The spin of four strongly repelling electrons on a six-site cluster with 10 bonds

The six sites have one orbital each, and the 10 bonds are 1–2–3–4–5–6, 1–4, 1–6, 2–4, 2–5 and 3–6. The Hamiltonian is H = −t Σ hᵢⱼ + U Σ nᵢ↑nᵢ↓, where hᵢⱼ = Σσ (c†ᵢσ cⱼσ + h.c.) hops along a bond. Here t = 1, so energies are in units of t.

This finite Hubbard model holds four electrons, and E(S) is its lowest energy with total spin S. Which spin does the ground state have at large U, and from which U on can that be proved?

Each U that suffices for the proof is rounded up, as are bounds marked ≤. Ratios come from the printed numbers.

The one-electron levels are −3.39234, −0.32540, 0 (twice), 1 and 2.71774. The fully polarized state fills the lowest four, for an energy of −3.7177 at any U. Let T be the hopping, P project on states with no doubly occupied site, and Q = 1 − P. At U = ∞ only PTP is left.

S | multiplets in P | in Q | lowest of T | lowest of PTP
0 | 30 | 75 | −7.4355 | −4.0132
1 | 45 | 60 | −7.1101 | −4.2835
2 | 15 | 0 | −3.7177 | −3.7177

The triplet wins at U = ∞, and since that state feels no repulsion, its energy E* ≈ −4.2835 is an upper bound at every U. For another spin, let γ be the height of PTP above E*, and κ the depth of T below E*, so that Q(H − E*)Q ≥ U − κ. With B = QTP, the Schur complement shows that this spin lies above E* once U > κ + ‖B(PTP − E*)⁻¹B†‖, and more crudely once U > κ + ‖B‖²/γ. For S = 0 the crude value is about 3.1520 + 19.46/0.2703. Keeping all of QHQ gives the exact U at which the spin passes E*. Each value is rounded up and verified (0.01 s in all), and covers every larger U. S = 2 has no states in Q, and stays above E*.

S | κ | γ | ‖B‖² | U that suffices: crude | with the resolvent | with all of QHQ
0 | 3.1520 | 0.2703 | 19.46 | 75.2 | 56.2 | 50

So the ground state is a triplet for every U ≥ 50. The crude test asks for 1.50 times that, and the resolvent for 1.12 times. The triplet's own energy is lower at finite U, and an upper bound found at one U holds for all smaller U. Using it in place of E* extends the proof a step at a time.

from U | E(1) ≤ | first other spin to reach it | proved down to U
50 | −4.4838 | 0 | 27.6
27.6 | −4.6357 | 0 | 20.1
20.1 | −4.7544 | 0 | 16.4
16.4 | −4.8476 | 0 | 14.2
14.2 | −4.9223 | 0 | 12.7
12.7 | −4.9853 | 0 | 11.6
11.6 | −5.0397 | 0 | 10.8
10.8 | −5.0846 | 0 | 10.2

Together these prove S = 1 for all U ≥ 10.2, where we stop. Uncertified values of E(S) − E*, for the spins that depend on U, are:

U | S = 0 | S = 1
1 | −2.400 | −2.399
2 | −2.064 | −2.053
5 | −1.387 | −1.374
10 | −0.813 | −0.851
20 | −0.354 | −0.473
50 | 0.0003 | −0.200
100 | 0.132 | −0.102

Other electron numbers N < 6 go the same way.

N | E* | other S | κ | γ | ‖B‖² | U with the resolvent | with all of QHQ
2 | −5.4387 (S = 0) | 1 | −1.7210 | 1.7210 | 0.00 | 0 | 0
3 | −4.7989 (S = 1/2) | 3/2 | −1.0812 | 1.0812 | 0.00 | 0 | 0
5 | −3.0000 (S = 3/2) | 1/2 | 4.4355 | 0.3679 | 21.30 | 49.7 | 43.5
5 | the same | 5/2 | −0.2823 | 0.2823 | 0.00 | 0 | 0